Raising a lower bound one Pauli string at a time: 6 electrons in 6 orbitals of silirane with its C1–C2 bond stretched to 1.70 Å

Silirane (C₂H₆Si, SMILES C1C[SiH2]1, with its heavy atoms numbered from the left), with its C1–C2 bond stretched from 1.53 to 1.70 Å. Bond lengths in Å: C1–Si 1.88; C1–H4 1.08. We keep 6 electrons in 6 delocalized RHF/6-31G* orbitals, named by their main parts, and freeze the other 26. Filled in the mean field: 1 = σ(C1–H4) + σ(C1–Si) + σ(C1–C2), 2 = σ(C1–H4) − σ(C1–Si) − σ(C1–C2), 3 = σ(C1–Si) − σ(C1–C2). Empty: 4 = σ*(C1–Si), 5 = σ*(C1–C2), 6 = σ*(C1–H4).

We keep only the states in which each of the orbital pairs (1, 5), (2, 6) and (3, 4) holds one up and one down electron. Each electron is then a qubit, which is 0 in the first orbital of its pair and 1 in the second. Qubits 1, 2 and 3 are the pairs' up electrons, and 4, 5 and 6 their down electrons. Leaving out states can only raise the energy, so a lower bound for these qubits is not one for the whole active space. In Pauli strings, with rounded coefficients in millihartree and without its constant or any very small terms, H is defined as the average of this sum and its image under the exchange of qubits 1 ↔ 4, 2 ↔ 5 and 3 ↔ 6:
−38 X1 − 859 Z1 − 824 Z2 + 4 X3 − 457 Z3 + 31 X1X2 + 5 X1Z2 − 19 Y1Y2 − 14 Z1X2 − 39 Z1Z2 + 43 X1X3 + 16 X1Z3 − 15 Y1Y3 + 2 Z1X3 − 11 Z1Z3 + 71 X1X4 + 41 X1Z4 + 39 Z1Z4 + 58 X1X5 − 21 X1Z5 − 30 Z1X5 − 21 Z1Z5 + 48 X1X6 − 2 X1Z6 + 12 Z1X6 − 15 Z1Z6 + 41 X2X3 + 8 X2Z3 + 4 Y2Y3 − 15 Z2X3 − 4 Z2Z3 + 111 X2X5 + 28 X2Z5 + 22 Z2Z5 + 56 X2X6 + 8 X2Z6 − 28 Z2X6 + 4 Z2Z6 + 69 X3X6 + 25 X3Z6 + 20 Z3Z6

E₀ is the lowest eigenvalue of this H. Its energy is linear in the moments, the expectation values of Pauli strings. As H is real, we can take the state to be real, so that strings with an odd number of Y's have moment zero. We also average the state over the exchange, so that a string and its image have the same moment. Minimizing ⟨H⟩ over all values of the moments that meet a chosen set of necessary conditions is a semidefinite program, and gives a lower bound (the moment or sum-of-squares hierarchy, or bootstrap).

The conditions that we impose are:
- Box bounds: every moment is within ±1.
- The square O†O has ⟨O†O⟩ ≥ 0 for every real combination O of the operators in a chosen basis, so that their moment matrix ⟨A†B⟩ is positive semidefinite. The basis can hold 1 and any string on one or two qubits, times i if it has an odd number of Y's. Products follow from X² = Y² = Z² = 1, XY = iZ, YZ = iX and ZX = iY. A moment enters the program when it first appears in H or in a condition, so a larger basis can bring new unknowns. So we test a candidate on the known part of its matrix, leaving out the operators whose products with it are new moments.

This H is small enough to diagonalize, so we do that first. To make a trial state, we take the main kets of the exact lowest state, and optimize and round their amplitudes. This trial state, which we don't normalize, gives an upper bound. Its kets give the qubits in order, with Z = 1 on 0 and Z = −1 on 1.
ψ = 200|000000⟩ − 14|001001⟩ − 12|010010⟩ − 7|100100⟩ − 4|101000⟩ − 4|000101⟩ − 3|010100⟩ − 3|001100⟩ − 3|100010⟩ − 3|001010⟩ − 3|100001⟩ − 3|010001⟩ − 2|110000⟩ − 2|011000⟩ − 2|000110⟩ − 2|000011⟩ + |011011⟩
Its energy is U ≈ −2163.437, and its correlation energy, counted from its first ket, is 18.4. By the gap we mean U minus the lower bound, and by a gain or loss a rise or fall of the lower bound. We also use E₀ to judge our progress and decide when to stop.

We start with these operators in the basis:
Basis: 1, X1, Z1, Z2, Z3, X4, Z4, Z5, Z6, X1X2, Z1Z2, X1X3, X1X4, X1Z4, Z1X4, Z1Z4, X1X5, X1X6, X2X3, X2X4, X2X5, X2X6, X3X4, X3X5, X3X6, X4X5, Z4Z5, X4X6, X5X6
The bound is then −2329.4.

At each step we look for single operators or small groups that would rule out the current minimizer, and shortlist them, mainly by cheap estimates that use ψ. We try each candidate by solving again, and keep the one that raises the bound most per operator. Those that we show or work through are picked afterwards: the winner, and a sample that favours large gains and violations. Choices are made before rounding, and ties or very near ties are broken arbitrarily. Gains, losses and computed bounds follow from the rounded gaps, so a very small gain or loss shows as zero. Moments, matrix entries, weights and other diagnostics are each rounded from unrounded values, so they can disagree in the last digits, or show as zero when small. Numbers are computed in floating point unless they are called proved. Proved bounds are rounded outwards, and the windows between them come from the printed numbers, as do percentages. By the minimizer we mean the optimal moments, taken near their analytic centre if they aren't unique.

The dual solution is a certificate: it writes ⟨H⟩ as the bound plus nonnegative terms, such as weighted squares. A term's slack is its value in ψ, so the slacks add up to the gap and show where the bound, or ψ, falls short. In a tight certificate, an operator's square can therefore have a large weight only if the operator nearly annihilates ψ. A certificate's split into squares isn't unique, so squares that we quote in different places can come from different splits. In tables, O combines the new operators, and perhaps some already in the basis, so that its square has a negative average at the minimizer.

Step 1. The gap is 166.0. We try 29 candidates, and show 8.
Terms with most slack, taking at most one from each block: 28(1 + ⟨X2Z5⟩) has 28; 28(1 − ⟨Z2X6⟩) has 28; 25(1 + ⟨X3Z6⟩) has 25.
The off-diagonal moments that lower the minimizer's energy most, relative to ψ, are ⟨X2Z5⟩ = −1 (0.00 in ψ; coefficient 28 in ⟨H⟩, counting every term with this moment), ⟨Z2X6⟩ = 1 (0.00 in ψ; coefficient −28 in ⟨H⟩) and ⟨X3Z6⟩ = −1 (0.00 in ψ; coefficient 25 in ⟨H⟩).
add | O | ⟨O†O⟩ | in ψ | gain
X2 | Z5 + 0.9 X2 − 0.9 Z4 | −2.0 | 0.84 | 63.0
iY2 | iY2 + 0.6 X2X3 + 0.6 X2X6 − 0.5 X2X5 | −1.5 | 1.9 | 51.6
X5 | Z2 − 0.9 Z1 + 0.9 X5 | −2.0 | 0.84 | 63.0
X1Z2 | X1Z2 − 0.9 X1 + 0.9 X1X5 | −2.0 | 0.84 | 82.5
X1Z5 | X1Z5 + 0.9 X1X2 − 0.9 X1Z4 | −2.0 | 0.84 | 83.8
Z2X4 | Z2X4 − 0.9 Z1X4 + 0.9 X4X5 | −2.0 | 0.84 | 83.8
Z3X4 | Z3X4 − 0.8 X4 + 0.7 X2X4 + 0.7 X4X5 | −3.2 | 0.92 | 45.5
X4Z5 | X4Z5 − 0.9 X4 + 0.9 X2X4 | −2.0 | 0.84 | 82.5
We keep X1Z5. To see why X1Z5 and X1Z4 go together, note that X1Z5|000000⟩ = X1Z4|000000⟩. So this ket of ψ is annihilated by X1Z5 − X1Z4. Its square averages to 0.025 in ψ, against 1.0 for X1Z5 alone. The new certificate has X1Z5 in the square of X1Z5 − 0.84 X1Z4 − 0.24 Z1Z4 + 0.13 X1X2 + …, with weight 109, and its cross terms with X1Z5 supply all of the coefficient 28 of ⟨X2Z5⟩ in ⟨H⟩.

Step 2. The gap is 82.2. We try 29 candidates, and show 7.
Terms with most slack: 25(1 + ⟨X3Z6⟩) has 25; 15(1 − ⟨Y1Y3⟩) has 14; the square of X1Z5 − 0.68 X1Z4 − 0.23 X1X3 − 0.23 Z1Z4 + … with weight 65 has 11.
(a) The minimizer has ⟨Y1Y3⟩ = 1 (0.04 in ψ; coefficient −15 in ⟨H⟩), ⟨X1X3⟩ = −0.01, ⟨Z1Z3⟩ = 0.98 and ⟨Z1Z4⟩ = 1.00. For O = Y4Y6 + 0.6 Z1Z4 + 0.6 X4X6 − 1,
⟨O†O⟩ = 2.72 − 1.2⟨Z1Z3⟩ − 2⟨Y1Y3⟩ − 1.2⟨Z1Z4⟩ − 1.2⟨X1X3⟩ = 2.72 − 1.18 − 2.00 − 1.20 + 0.01 = −1.65, against 0.30 in ψ.
Adding Y4Y6 would bring in 13 new moments, and constrain ⟨Y1Y3⟩, whose box-bound term has slack 14. It gains 24.9.
(b) The minimizer has ⟨X3Z6⟩ = −1 (0.00 in ψ; coefficient 25 in ⟨H⟩), ⟨X3⟩ = 0.64 (0.00 in ψ; coefficient 4 in ⟨H⟩) and ⟨Z3⟩ = 0.99. For O = X1Z3 − 0.9 X1 + 0.9 X1X6,
⟨O†O⟩ = 2.62 − 1.8⟨Z3⟩ + 1.8⟨X3Z6⟩ − 1.62⟨X3⟩ = 2.62 − 1.78 − 1.80 − 1.04 = −2.00, against 0.84 in ψ.
Adding X1Z3 would bring in 9 new moments, and constrain ⟨X3Z6⟩, ⟨X2Z3⟩ and ⟨X2Z6⟩, whose box-bound terms have slack 25 + 8 + 8 = 41. It gains 51.8.
Gains from other candidates: iY1X3 → 14.7; X1Z6 → 51.5; Z3X4 → 51.5; iZ3Y6 → 23.5; X4Z6 → 51.8.
We keep X1Z3. Note that X1Z3|000000⟩ = X1|000000⟩. So this ket of ψ is annihilated by X1Z3 − X1. Its square averages to 0.023 in ψ, against 1.0 for X1Z3 alone. The new certificate has X1Z3 in the square of X1Z3 − 0.79 X1 − 0.37 Z1 + 0.19 X1X6 + …, with weight 65, and its cross terms with X1Z3 supply all of the coefficient 25 of ⟨X3Z6⟩ in ⟨H⟩.

Step 3. The gap is 30.4. We try 29 candidates, and show 9.
Terms with most slack: 15(1 − ⟨Y1Y3⟩) has 14; the square of X1Z5 − 0.75 X1Z4 + 0.34 Z1Z2 − 0.25 X1 + … with weight 110 has 6.
Off the diagonal, the energy is lowered most by ⟨Y1Y3⟩ = 1 (0.04 in ψ; coefficient −15 in ⟨H⟩), ⟨X3Z6⟩ = −0.23 (0.00 in ψ; coefficient 25 in ⟨H⟩) and ⟨X2X5⟩ = −0.16 (−0.12 in ψ; coefficient 111 in ⟨H⟩).
The minimizer has ⟨X3Z6⟩ = −0.23 (0.00 in ψ; coefficient 25 in ⟨H⟩), ⟨X1X2Z4X6⟩ = −0.15 (0.00 in ψ; coefficient 0 in ⟨H⟩), ⟨Z1Z3⟩ = 0.981, ⟨Z1X6⟩ = −0.02 and ⟨X1X2X3X6⟩ = 0.15. For O = Z1X4 − Z3X4 + 0.2 X3X5 − 0.2 X4X6,
⟨O†O⟩ = 2.08 − 2⟨Z1Z3⟩ + 0.4⟨X1X2Z4X6⟩ − 0.4⟨Z1X6⟩ + 0.4⟨X3Z6⟩ − 0.08⟨X1X2X3X6⟩ = 2.080 − 1.962 − 0.060 + 0.008 − 0.092 − 0.012 = −0.038, against 0.11 in ψ.
Adding Z3X4 would bring in 6 new moments. It gains 0.4.
Other candidates:
add | O | ⟨O†O⟩ | in ψ | gain
iX1Y3 | Z1 + iX1Y3 − 0.6 Z5 + 0.6 X1X3 | −1.7 | 0.29 | 19.0
Y1Y3 | Y1Y3 + Z1Z4 − 1.4 | −1.6 | 1.0 | 16.4
iY2X3 | Z3 − iY2X3 − 0.6 Z6 − 0.6 X2X3 | −1.7 | 0.37 | 4.6
Y2Y3 | Z2 − Y2Y3 − 1.4 | −1.6 | 1.3 | 4.2
Y4Y6 | Z1Z4 + Y4Y6 − 1.4 | −1.6 | 1.0 | 14.6
iX5Y6 | Z5 − iX5Y6 − 0.6 Z1Z2 − 0.6 X5X6 | −1.7 | 0.38 | 4.6
iY5X6 | Z6 − iY5X6 − 0.6 Z3 − 0.6 X5X6 | −1.7 | 0.37 | 4.6
Y5Y6 | Z5 − Y5Y6 − 1.4 | −1.6 | 1.3 | 4.2
We keep iX1Y3. Note that iX1Y3|000000⟩ = −X1X3|000000⟩. So this ket of ψ is annihilated by iX1Y3 + X1X3. Its square averages to 0.023 in ψ, against 1.0 for iX1Y3 alone. The new certificate has iX1Y3 in the square of X1X3 + 0.99 iX1Y3 + 0.52 X1Z3 + 0.06 Z1 + …, with weight 132, and its cross terms with iX1Y3 supply all of the coefficient −15 of ⟨Y1Y3⟩ in ⟨H⟩.

Step 4. The gap is 11.36. We try 29 candidates, and show 9.
Terms with most slack: the square of X1Z5 − 0.87 X1Z4 + 0.5 Z1Z2 − 0.22 Z1 + … with weight 84 has 4.4; 4.0(1 + ⟨Y2Y3⟩) has 4.1.
(a) The minimizer has ⟨X2⟩ = −0.049 (0.00 in ψ; coefficient 0 in ⟨H⟩), ⟨Z1⟩ = 0.994, ⟨Z1X2⟩ = 0.007 and ⟨Z1Z5⟩ = 0.983. For O = X4 − Z1X4 + 0.8 X2X4 + 0.8 Y2Y4,
⟨O†O⟩ = 3.28 − 2⟨Z1⟩ + 1.6⟨X2⟩ − 1.6⟨Z1X2⟩ − 1.28⟨Z1Z5⟩ = 3.280 − 1.988 − 0.078 − 0.011 − 1.258 = −0.055, against 0.024 in ψ.
Adding Y2Y4 would bring in 14 new moments. It gains 0.41.
(b) The minimizer has ⟨Y2Y3⟩ = −1 (0.02 in ψ; coefficient 4 in ⟨H⟩) and ⟨Z3⟩ = 0.99. For O = iX1Y3 + 0.7 iX1Y2 + 0.7 X1X3,
⟨O†O⟩ = 1.98 + 1.4⟨Y2Y3⟩ − 1.4⟨Z3⟩ = 1.98 − 1.40 − 1.39 = −0.81, against 0.63 in ψ.
Adding iX1Y2 would bring in the new moments ⟨Y1Y2X4⟩ and ⟨Y1Y2Z4⟩. It gains 7.82.
Gains from other candidates: iX2Y3 → 4.28; iY2X3 → 4.30; Y2Y3 → 4.13; X2Z4 → 1.74; iY2X6 and iY3X6 → 4.38; iY5X6 → 4.30; Y5Y6 → 4.13.
We keep iX1Y2. Note that iX1Y2|000000⟩ = −X1X2|000000⟩. So this ket of ψ is annihilated by iX1Y2 + X1X2. Its square averages to 0.017 in ψ, against 1.0 for iX1Y2 alone. The new certificate has iX1Y2 in the square of X1X2 + 0.98 iX1Y2 + 0.23 Z1Z2 − 0.15 Z1 + …, with weight 116.

If a square averages to −v at the minimizer, forcing it up to zero should raise the bound by about kv²/2, where k is its stiffness. A new operator often gains more than that, since it allows other squares too. One extra solve gives the stiffness of every square: 1/k = gᵀ(∇²Φ)⁻¹g, where g is the gradient of that average with respect to the independent moments, and Φ = −μ Σ log det is the interior-point solver's barrier, summed over the blocks and scalar inequalities, at the central path's point with μ = gap/200. These estimates can be a poor guide, so we leave them out at steps where box bounds account for much of the gap, and out of a step's table, or its set of worked examples, if that has an estimate far above the gap.

Step 5. The gap is 3.54. We try 29 candidates, and show 7.
(a) The minimizer has ⟨X2X3X5X6⟩ = −0.68 (0.02 in ψ; coefficient 0 in ⟨H⟩) and ⟨Z2⟩ = 0.99. For O = X2X6 + 0.8 iY2X6 + 0.6 X3X5,
⟨O†O⟩ = 2 − 1.6⟨Z2⟩ + 1.2⟨X2X3X5X6⟩ = 2.00 − 1.58 − 0.82 = −0.40, against 0.44 in ψ.
Adding iY2X6 would bring in the new moments ⟨Y2Y6⟩ and ⟨X1Y2Y3X6⟩, and give the enlarged matrix the lowest eigenvalue −0.25, whose eigenvector's square has stiffness 7.7, which suggests a gain of 0.24. It gains 0.38.
(b) The minimizer has ⟨Z2X3⟩ = 0.13 (0.00 in ψ; coefficient −15 in ⟨H⟩), ⟨X3Z6⟩ = −0.08 (0.00 in ψ; coefficient 25 in ⟨H⟩), ⟨Z3⟩ = 0.99 and ⟨Z2Z6⟩ = 0.96. For O = X1X6 + 0.9 X1Z3 − 0.9 X1Z5 + 0.9 iX1Y6,
⟨O†O⟩ = 3.43 + 1.8⟨X3Z6⟩ − 1.8⟨Z2X3⟩ − 1.8⟨Z3⟩ − 1.62⟨Z2Z6⟩ = 3.43 − 0.14 − 0.23 − 1.78 − 1.56 = −0.28, against 0.062 in ψ.
Adding iX1Y6 would bring in 6 new moments, and give eigenvalue −0.10 and stiffness 850, so we expect 4.3, except that a gain can't exceed the gap. It gains 2.05.
Gains from other candidates: Y1Y6 → 1.83; iY1Z6 → 0.35; iX3Y5 → 0.36; iY3X5 → 0.32; iY4Z5 → 0.35.
We keep iX1Y6. Note that iX1Y6|000000⟩ = −X1X6|000000⟩. So this ket of ψ is annihilated by iX1Y6 + X1X6. Its square averages to 0.023 in ψ, against 1.0 for iX1Y6 alone. The new certificate has iX1Y6 in the square of X1X6 + 0.97 iX1Y6 − 0.37 Z6 + 0.32 + …, with weight 52.

Step 6. The gap is 1.493. We try 29 candidates, and show 11.
(a) The minimizer has ⟨X2X3X5X6⟩ = −0.47 (0.02 in ψ; coefficient 0 in ⟨H⟩) and ⟨Z2⟩ = 0.99. For O = X3X5 + 0.9 iX3Y5 + 0.4 X2X6,
⟨O†O⟩ = 1.97 − 1.8⟨Z2⟩ + 0.8⟨X2X3X5X6⟩ = 1.970 − 1.782 − 0.376 = −0.188, against 0.20 in ψ.
Adding iX3Y5 would bring in the new moments ⟨X1Y3Y5⟩, ⟨X1Y2X3Y5⟩ and ⟨X1X3Y5Y6⟩, and give eigenvalue −0.14 and stiffness 2.6, so we expect 0.025. It gains 0.097.
(b) The minimizer has ⟨X2Z6⟩ = −0.12 (0.00 in ψ; coefficient 8 in ⟨H⟩), ⟨Z1X2⟩ = 0.03 and ⟨Z1Z6⟩ = 0.98. For O = X1X5 + 0.9 X1Z3 − 0.9 X1Z4 + 0.9 iX1Y5,
⟨O†O⟩ = 3.43 + 1.8⟨X2Z6⟩ − 1.8⟨Z1X2⟩ − 1.8⟨Z2⟩ − 1.62⟨Z1Z6⟩ = 3.43 − 0.22 − 0.05 − 1.78 − 1.59 = −0.21, against 0.050 in ψ.
Adding iX1Y5 would bring in 5 new moments, and give eigenvalue −0.072 and stiffness 770, so we expect 2.0, except that a gain can't exceed the gap. It gains 0.976.
Gains from other candidates: iY1Z2 → 0.459; Y1Y5 → 0.918; X1Z6 → 0.659; iX2Y6 → 0.092; iY2X6 → 0.096; iY3X5 → 0.102; Z3X5 → 0.503; iZ3Y5 → 0.298; iY5X6 → 0.095.
We keep iX1Y5.

Step 7. The gap is 0.517. We try 29 candidates, and show 7.
(a) The minimizer has ⟨X2X3X5X6⟩ = −0.60 (0.02 in ψ; coefficient 0 in ⟨H⟩) and ⟨Z2⟩ = 0.99. For O = X3X5 + 0.9 iX3Y5 + 0.5 X2X6,
⟨O†O⟩ = 2.06 − 1.8⟨Z2⟩ + ⟨X2X3X5X6⟩ = 2.06 − 1.78 − 0.60 = −0.32, against 0.29 in ψ.
Adding iX3Y5 would bring in the new moments ⟨X1Y3Y5⟩, ⟨X1Y2X3Y5⟩ and ⟨X1X3Y5Y6⟩, and give eigenvalue −0.21 and stiffness 0.84, so we expect 0.019. It gains 0.067.
(b) The minimizer has ⟨X1Z6⟩ = 0.0175 (0.000 in ψ; coefficient −2 in ⟨H⟩), ⟨X1Z2⟩ = −0.0139 (0.000 in ψ; coefficient 5 in ⟨H⟩), ⟨Z1⟩ = 0.9954 and ⟨Z2Z6⟩ = 0.968. For O = X1X4 + iX1Y4 − 0.5 X1Z3 + 0.5 X1Z5,
⟨O†O⟩ = 2.5 − 2⟨Z1⟩ − ⟨X1Z6⟩ + ⟨X1Z2⟩ − 0.5⟨Z2Z6⟩ = 2.5000 − 1.9908 − 0.0175 − 0.0139 − 0.4840 = −0.0062, against 0.018 in ψ.
Adding iX1Y4 would bring in the new moment ⟨Y1Z2Y4⟩, and give eigenvalue −0.0078 and stiffness 850, so we expect 0.026. It gains 0.123.
Gains from other candidates: iY6 and Z3X6 → 0.091; Y1Y4 → 0.118; iY1Z6 → 0.092; iY2X6 → 0.068; iX5Y6 → 0.077.
We keep iX1Y4.

Step 8. The gap is 0.394. We try 29 candidates, and show 11.
(a) The minimizer has ⟨X2X3X5X6⟩ = −0.69 (0.02 in ψ; coefficient 0 in ⟨H⟩) and ⟨Z3⟩ = 0.99. For O = X2X3 + 0.8 iX2Y3 + 0.6 X5X6,
⟨O†O⟩ = 2 − 1.6⟨Z3⟩ + 1.2⟨X2X3X5X6⟩ = 2.00 − 1.58 − 0.83 = −0.41, against 0.44 in ψ.
Adding iX2Y3 would bring in 4 new moments, and give eigenvalue −0.24 and stiffness 0.83, so we expect 0.024. It gains 0.077.
(b) For O = X3X6 + 0.8 iX3Y6 + 0.6 X2X5,
⟨O†O⟩ = 2 − 1.6⟨Z3⟩ + 1.2⟨X2X3X5X6⟩ = 2.00 − 1.58 − 0.83 = −0.41, against 0.44 in ψ.
Adding iX3Y6 would bring in 4 new moments, and give eigenvalue −0.24 and stiffness 0.87, so we expect 0.025. It gains 0.074.
Gains from other candidates: iX2Y6 → 0.076; iY2X6 → 0.073; iX3Y5 → 0.072; iY3X5 → 0.076; Z3Z5 → 0.033; iY3X6 → 0.074; iX5Y6 → 0.076; iY5X6 → 0.065; Z5Z6 → 0.035.
We keep iX2Y3. The new certificate has iX2Y3 in the square of Z2 − 0.26 X2X3 − 0.24 iX2Y3 − 0.57 + …, with weight 42.

Step 9. The gap is 0.317. We try 29 candidates, and show 10.
add | lowest eigenvector of the enlarged matrix | eigenvalue −v | eigenvector's square in ψ | k | kv²/2 | gain
iY2X3 | 0.6 iY2X3 + 0.5 Z2 + 0.3 Z1Z2 + 0.3 X2X3 + … | −0.0021 | 0.00035 | 6500 | 0.014 | 0.014
iY1X3 | 0.6 iY1X3 + 0.5 iX1Y6 + 0.5 X1X6 − 0.3 iX1Y3 + … | −0.0020 | 0.00014 | 2800 | 0.006 | 0.014
iY1X3, iY1X6 | 0.5 iY1X6 + 0.5 iY1X3 + 0.5 X1X3 + 0.5 X1X6 + … | −0.0035 | 0.00009 | 930 | 0.006 | 0.016
Z2Z4 | 0.6 Z2Z4 + 0.4 X1Z4 − 0.4 X1 − 0.3 Z1X4 + … | −0.00035 | 0.00016 | 37000 | 0.002 | 0.001
iX2Y5 | 0.6 iX2Y5 + 0.5 X2X5 + 0.3 X1Z3 − 0.3 Z6 + … | −0.0062 | 0.0023 | 98 | 0.002 | 0.013
iY2X5 | 0.6 iY2X5 + 0.5 X2X5 − 0.3 X2X3 − 0.3 iX2Y3 + … | −0.0080 | 0.0020 | 130 | 0.004 | 0.013
Z2Z5 | 0.6 Z2Z5 − 0.4 Z2 − 0.4 Z5 + 0.3 + … | −0.00085 | 0.00014 | 12000 | 0.004 | 0.009
iX3Y6 | 0.6 iX3Y6 + 0.5 X3X6 + 0.3 X1Z5 − 0.3 X1Z4 + … | −0.010 | 0.0022 | 70 | 0.004 | 0.013
iY3X6 | 0.6 iY3X6 + 0.5 X3X6 + 0.3 X1Z5 − 0.2 X1Z4 + … | −0.010 | 0.0022 | 72 | 0.004 | 0.013
iY5X6 | 0.5 iY5X6 + 0.5 X5X6 + 0.4 Z5 + 0.3 Z4Z5 + … | −0.0019 | 0.00039 | 1400 | 0.003 | 0.014
We keep iY2X3.

With 9 operators added, the bound is −2163.740 and the gap is 0.303. We stop here, because little is left to gain in this way.

Putting every allowed operator into the basis would leave a gap of 0.197.

A cheaper search takes the candidate with the highest score per operator at each step, without trying the others. Let −v be the lowest eigenvalue that the candidate's block would have at the minimizer, and s the average in ψ of that eigenvector's square. From the same start, each score picks up to 9 operators, and stops sooner if it finds no candidate that fits. These are its picks, and the gap after each:
By the violation v: X2 → 103.0; X3 → 28.04; iX5Y6 → 22.23; iY4X6 → 5.78; iY4X5 → 3.96; iY3Z6 → 2.403; Z3X4 → 2.053; X2Z3 → 1.918; X2Z5 → 1.426.
By the relative violation v/(v + s): iX2Y3 → 160.8; iY1X3 → 145.9; Z2Z3 → 145.9; iY1Z4 → 144.2; X1Z6 → 99.6; Y1Y4 → 99.4; iY4X6 → 99.4; X1Z5 → 10.29; iY1X2 → 9.96.
By their product v²/(v + s): X1Z5 → 82.2; X1Z6 → 30.7; iY5X6 → 25.81; iX1Y3 → 6.61; Y1Y2 → 2.937; X1Z3 → 2.237; X1Z2 → 0.582; iX2Y3 → 0.524; iY4X5 → 0.362.
The search above left 0.303 after 9 operators.

The sum-of-squares certificate for the conditions that we chose, rounded to rational numbers and verified in exact arithmetic, proves E₀ ≥ −2163.740. These are some of its main squares:
weight | operator | slack
299 | Z1 − 0.16 X1X4 − 0.13 X1X6 − 0.95 + … | 0.078
257 | X1X2 + 0.98 iX1Y2 − 0.22 iX1Y3 − 0.18 X1X3 + … | 0.060
113 | X1X6 + 0.98 iX1Y6 + 0.44 X1X5 + 0.43 iX1Y5 + … | 0.079
65 | iX1Y5 + X1X5 + 0.57 X1X4 + 0.56 iX1Y4 + … | 0.022
55 | iX1Y3 + 0.98 X1X3 + 0.15 Z1Z2 − 0.13 + … | 0.028
40 | Z4 − 0.22 iY2X3 + 0.22 iX2Y3 − 1.1 + … | 0.010

With the trial state, we have proved −2163.740 ≤ E₀ ≤ −2163.436, a window of 0.304, or 1.7% of ψ's correlation energy. Our earlier diagonalization gave E₀ ≈ −2163.633, so the lower bound is off by 0.107 and the upper by 0.197.